A sum of squares for eight Majorana fermions with six couplings

The γᵢ are Hermitian, with γᵢγⱼ + γⱼγᵢ = 2δᵢⱼ, and act on 16 states, of both fermion parities. A string is a Hermitian product such as iγ₁γ₂, and squares to 1. Enclose the lowest eigenvalue E₀ of
  (a) H = −2iγ₄γ₇ + γ₁γ₂γ₄γ₅ − 2γ₁γ₂γ₆γ₈ + 2γ₁γ₄γ₇γ₈ − 2γ₃γ₅γ₇γ₈ + 2γ₅γ₆γ₇γ₈
  (b) H = −2iγ₄γ₇ + 4γ₁γ₂γ₄γ₅ − γ₁γ₂γ₆γ₈ − γ₁γ₄γ₇γ₈ − 3γ₃γ₅γ₇γ₈ + 2γ₅γ₆γ₇γ₈
  (c) H = iγ₄γ₇ + 4γ₁γ₂γ₄γ₅ − 2γ₁γ₂γ₆γ₈ + 2γ₁γ₄γ₇γ₈ − 4γ₃γ₅γ₇γ₈ − 2γ₅γ₆γ₇γ₈

Bounds are rounded outwards (lower ones down, upper ones up). Unless stated otherwise, percentages come from the rounded numbers as printed.

(a) Giving each term its own lowest eigenvalue, E₀ ≥ −11. The aim is to write the energy as a constant plus squares A†A, whose means cannot be negative. Take
  A₁ = 2 − 2γ₁γ₂γ₆γ₈ − γ₃γ₅γ₇γ₈
    A₁² = 9 − 8γ₁γ₂γ₆γ₈ − 4γ₃γ₅γ₇γ₈
  A₂ = 1 + 3γ₁γ₂γ₄γ₅ + 2iγ₁γ₂γ₅γ₇ − γ₁γ₂γ₃γ₄γ₇γ₈ + 2γ₁γ₂γ₄γ₆γ₇γ₈
    A₂†A₂ = 19 + 6γ₁γ₂γ₄γ₅ − 12iγ₄γ₇ − 6γ₃γ₅γ₇γ₈ + 12γ₅γ₆γ₇γ₈
Let W = 3A₁² + 2A₂†A₂, and compare it with the energy term by term:
operator | coefficient in W | in 12H
iγ₄γ₇ | 2·(−12) = −24 | −24
γ₁γ₂γ₄γ₅ | 2·6 = 12 | 12
γ₁γ₂γ₆γ₈ | 3·(−8) = −24 | −24
γ₁γ₄γ₇γ₈ | 0 | 24
γ₃γ₅γ₇γ₈ | 3·(−4) + 2·(−6) = −24 | −24
γ₅γ₆γ₇γ₈ | 2·12 = 24 | 24
1 | 3·9 + 2·19 = 65 | 0
So 12H = W − 65 + 24γ₁γ₄γ₇γ₈. As ⟨W⟩ ≥ 0 and no string's mean exceeds 1 in size, E₀ ≥ (−65 − 24)/12 = −89/12 ≥ −7.4167.

For an upper bound, start from the uniform mixture with iγ₂γ₆ = −1, iγ₄γ₇ = iγ₁γ₈ = 1. With c = cos θ and s = sin θ, U = exp(iθG/2) has U†PU = cP + i·sPG if P anticommutes with G. Apply U in turn for
  G = γ₄γ₅γ₆γ₈, c₁ = 21/29, s₁ = 20/29
  G = iγ₁γ₂γ₃γ₅γ₆γ₇, c₂ = 12/13, s₂ = −5/13
  G = γ₁γ₂γ₅γ₇, c₃ = 15/17, s₃ = 8/17
Only products of the fixed strings have nonzero means in the starting state, so ⟨iγ₄γ₇⟩ = c₁c₂c₃ = 3780/6409, ⟨γ₁γ₂γ₄γ₅⟩ = −c₁c₂s₃ = −2016/6409, ⟨γ₁γ₂γ₆γ₈⟩ = c₂ = 12/13, ⟨γ₁γ₄γ₇γ₈⟩ = −1, ⟨γ₃γ₅γ₇γ₈⟩ = −s₂ = 5/13, ⟨γ₅γ₆γ₇γ₈⟩ = −s₁c₂ = −240/377. This gives ⟨H⟩ = −2·(3780/6409) − 2016/6409 − 2·(12/13) + 2·(−1) − 2·(5/13) + 2·(−240/377) ≤ −7.3827.

Hence −7.4167 ≤ E₀ ≤ −7.3827, a gap of 0.46% of the trial energy's depth below the spectrum's mean (at 0). Numerically (uncertified) E₀ ≈ −7.3852, so the lower bound has 93% of the slack. Of the unrounded lower bound's slack in the ground state, in shares rounded to add up, the squares in turn hold 69%, 31%, and the leftover terms 0%.

(b) Term by term, E₀ ≥ −13. Take
  A₁ = 3 − 8iγ₄γ₇ − 6iγ₁γ₂γ₅γ₇ − 4iγ₃γ₄γ₅γ₈ − 3iγ₄γ₅γ₆γ₈
    A₁†A₁ = 134 − 48iγ₄γ₇ + 96γ₁γ₂γ₄γ₅ − 64γ₃γ₅γ₇γ₈ + 48γ₅γ₆γ₇γ₈
  A₂ = 3 − 3γ₁γ₂γ₆γ₈ − γ₁γ₂γ₃γ₅γ₆γ₇
    A₂†A₂ = 19 − 18γ₁γ₂γ₆γ₈ − 6γ₃γ₅γ₇γ₈
Let W = 3A₁†A₁ + 4A₂†A₂:
operator | in W | in 72H
iγ₄γ₇ | 3·(−48) = −144 | −144
γ₁γ₂γ₄γ₅ | 3·96 = 288 | 288
γ₁γ₂γ₆γ₈ | 4·(−18) = −72 | −72
γ₁γ₄γ₇γ₈ | 0 | −72
γ₃γ₅γ₇γ₈ | 3·(−64) + 4·(−6) = −216 | −216
γ₅γ₆γ₇γ₈ | 3·48 = 144 | 144
1 | 3·134 + 4·19 = 478 | 0
So 72H = W − 478 − 72γ₁γ₄γ₇γ₈. Thus E₀ ≥ (−478 − 72)/72 = −275/36 ≥ −7.6389.

For an upper bound, start from the uniform mixture with iγ₂γ₆ = iγ₄γ₇ = 1, iγ₁γ₈ = −1. Apply U in turn for
  G = γ₁γ₂γ₅γ₇, c₁ = 3/5, s₁ = 4/5
  G = iγ₁γ₂γ₃γ₅γ₆γ₇, c₂ = 15/17, s₂ = −8/17
  G = γ₄γ₅γ₆γ₈, c₃ = 21/29, s₃ = 20/29
Then ⟨iγ₄γ₇⟩ = c₁c₂c₃ = 189/493, ⟨γ₁γ₂γ₄γ₅⟩ = −s₁c₂ = −12/17, ⟨γ₁γ₂γ₆γ₈⟩ = c₂ = 15/17, ⟨γ₁γ₄γ₇γ₈⟩ = 1, ⟨γ₃γ₅γ₇γ₈⟩ = −s₂ = 8/17, ⟨γ₅γ₆γ₇γ₈⟩ = −c₁c₂s₃ = −180/493. This gives ⟨H⟩ = −2·(189/493) + 4·(−12/17) − 15/17 − 1 − 3·(8/17) + 2·(−180/493) = −3754/493 ≤ −7.6146.

Hence −7.6389 ≤ E₀ ≤ −7.6146, a gap of 0.32% of the trial energy's depth below the spectrum's mean (at 0). Numerically E₀ ≈ −7.6180, so the lower bound has 86% of the slack. The squares hold 37%, 63%, and the leftover terms 0%.

(c) Term by term, E₀ ≥ −15. Take
  A₁ = 10 + 2iγ₄γ₇ + 8γ₁γ₂γ₄γ₅ − 5γ₃γ₅γ₇γ₈ − 4γ₅γ₆γ₇γ₈
    A₁² = 209 + 40iγ₄γ₇ + 160γ₁γ₂γ₄γ₅ − 100γ₃γ₅γ₇γ₈ − 80γ₅γ₆γ₇γ₈
  A₂ = 4 − 5γ₁γ₂γ₆γ₈ − 3γ₁γ₂γ₃γ₅γ₆γ₇
    A₂†A₂ = 50 − 40γ₁γ₂γ₆γ₈ − 30γ₃γ₅γ₇γ₈
Let W = A₁² + 2A₂†A₂:
operator | in W | in 40H
iγ₄γ₇ | 40 | 40
γ₁γ₂γ₄γ₅ | 160 | 160
γ₁γ₂γ₆γ₈ | 2·(−40) = −80 | −80
γ₁γ₄γ₇γ₈ | 0 | 80
γ₃γ₅γ₇γ₈ | −100 + 2·(−30) = −160 | −160
γ₅γ₆γ₇γ₈ | −80 | −80
1 | 209 + 2·50 = 309 | 0
So 40H = W − 309 + 80γ₁γ₄γ₇γ₈. Thus E₀ ≥ (−309 − 80)/40 = −9.725.

For an upper bound, start from the uniform mixture with iγ₂γ₆ = 1, iγ₄γ₇ = iγ₁γ₈ = −1. Apply U in turn for
  G = γ₁γ₂γ₅γ₇, c₁ = 3/5, s₁ = −4/5
  G = iγ₁γ₂γ₃γ₅γ₆γ₇, c₂ = 4/5, s₂ = −3/5
  G = γ₄γ₅γ₆γ₈, c₃ = 3/5, s₃ = 4/5
Then ⟨iγ₄γ₇⟩ = −c₁c₂c₃ = −36/125, ⟨γ₁γ₂γ₄γ₅⟩ = s₁c₂ = −16/25, ⟨γ₁γ₂γ₆γ₈⟩ = c₂ = 4/5, ⟨γ₁γ₄γ₇γ₈⟩ = −1, ⟨γ₃γ₅γ₇γ₈⟩ = −s₂ = 3/5, ⟨γ₅γ₆γ₇γ₈⟩ = c₁c₂s₃ = 48/125. This gives ⟨H⟩ = −36/125 + 4·(−16/25) − 2·(4/5) + 2·(−1) − 4·(3/5) − 2·(48/125) = −9.616.

Hence −9.725 ≤ E₀ ≤ −9.616, a gap of 1.1% of the trial energy's depth below the spectrum's mean (at 0). Numerically E₀ ≈ −9.7026, so the upper bound has 79% of the slack. The squares hold 47%, 53%, and the leftover terms 0%.